Four-photon Rabi model with a Kerr term: lowest level of a sector

A doublet (σz = ±1, σ₊ = σ₋† = |↑⟩⟨↓|) couples to an untruncated oscillator a. In units of a's quantum,
H = a†a + 0.5σz + 0.2a†²a² + 0.08(a⁴ + a†⁴)(σ₊ + σ₋).
Enclose the lowest energy E among the states that H connects to |0,↓⟩ (no quanta).

Bounds are rounded outwards (lower ones down, upper ones up). Gaps, misses and percentage errors come from the printed numbers.

a⁴σ₊ annihilates |0,↓⟩, and a†⁴σ₊ and a†⁴σ₋ alternately generate |0,↓⟩, |4,↑⟩, |8,↓⟩, |12,↑⟩, |16,↓⟩, …. In this chain d(n) = ⟨n|H|n⟩ and β(n) = ⟨n−1|H|n⟩², counting sites from 0.
|8j,↓⟩: d(2j) = 8j − 0.5 + 0.2(8j)(8j−1) = 12.8j² + 6.4j − 0.5, β(2j) = 0.0064(8j)(8j−1)(8j−2)(8j−3).
|8j+4,↑⟩: d(2j+1) = (8j+4) + 0.5 + 0.2(8j+4)(8j+3) = 12.8j² + 19.2j + 6.9, β(2j+1) = 0.0064(8j+4)(8j+3)(8j+2)(8j+1).
Thus d = −0.5, 6.9, 18.7, 38.9, 63.5, 96.5, 133.9, 179.7, … and β = 0, 0.1536, 10.752, 76.032, 279.552, 744.192, 1632.1536, 3144.96, ….

For any weight q > 0, a link can lower the energy by at most qψ(n)² + (β/q)ψ(n−1)², by a completed square. So H ≥ diag R, with R(n) = d(n) − q(n) − β(n+1)/q(n+1) and q(0) = 0. The weights q(2j) = 0.16(8j)(8j−1) and q(2j+1) = 0.16(8j+4)(8j+3) give
R(2j) = 12.8j² + 6.4j − 0.5 − 0.16(8j)(8j−1) − 0.04(8j+2)(8j+1) = 6.72j − 0.58,
R(2j+1) = 12.8j² + 19.2j + 6.9 − 0.16(8j+4)(8j+3) − 0.04(8j+6)(8j+5) = 6.72j + 3.78.
So R = −0.58, 3.78, 6.14, 10.5, 12.86, … and E ≥ R(0) = −0.58.

Now keep sites 0 to 3 exact. Beyond site 3, R(n) ≥ R(4) = 12.86 ≥ x = −0.5228, so there the pivots of H − x, eliminated inwards by p(n) = d(n) − x − β(n+1)/p(n+1), are at least q(n). From q(4) = 38.4, rounding down:
p(3): 39.4228 − 279.552/38.4 → 32.1428
p(2): 19.2228 − 76.032/32.1428 → 16.8573
p(1): 7.4228 − 10.752/16.8573 → 6.7849
p(0): 0.0228 − 0.1536/6.7849 → 0.0001
All are positive, so E ≥ −0.5228. The state ψ = (500, −29, 5, −1) has Σψ² = 250867 and Σdψ² = −125000 + 5802.9 + 467.5 + 38.9 = −118690.7, and the links subtract 2(14500√0.1536 + 145√10.752 + 5√76.032) ≥ 12403, so ⟨H⟩ ≤ (−118690.7 − 12403)/250867 ≤ −0.5225.

The coupling lowers the level by S = d(0) − E ≈ 0.0226. Each row is a separate certificate, whose pivots keep more digits than the worked ones.
last site kept | lower (pivots) | upper (chain cut there) | gap/S | time
1 | −0.5247 | −0.5206 | 0.18 | 6 ms
2 | −0.52281 | −0.52238 | 0.019 | 5 ms
3 | −0.522639 | −0.522585 | 0.0024 | 4 ms
4 | −0.5226225 | −0.5226143 | 3.6e-4 | 5 ms
6 | −0.52262000 | −0.52261976 | 1.1e-5 | 5 ms
7 | −0.522619944 | −0.522619902 | 1.9e-6 | 5 ms

The bound −0.58 misses by 254% of S, of which 27% is ⟨R⟩ − R(0) and 73% the dropped squares. Uncertified, ⟨a†a⟩ ≈ 0.0144 and ⟨σz⟩ ≈ −0.993.

Second-order perturbation theory about site 0 gives −0.5 − 0.1536/7.4 ≈ −0.5207568, which is too high by 8.2% of S. Fourth order adds (0.1536/7.4²)(0.1536/7.4 − 10.752/19.2) ≈ −0.0015126, and the sum, −0.5222694, is too high by 1.6% of S. Without the odd links (rotating-wave approximation) the lowest level is the unpaired |0,↓⟩, at −0.5, which is too high by 100% of S.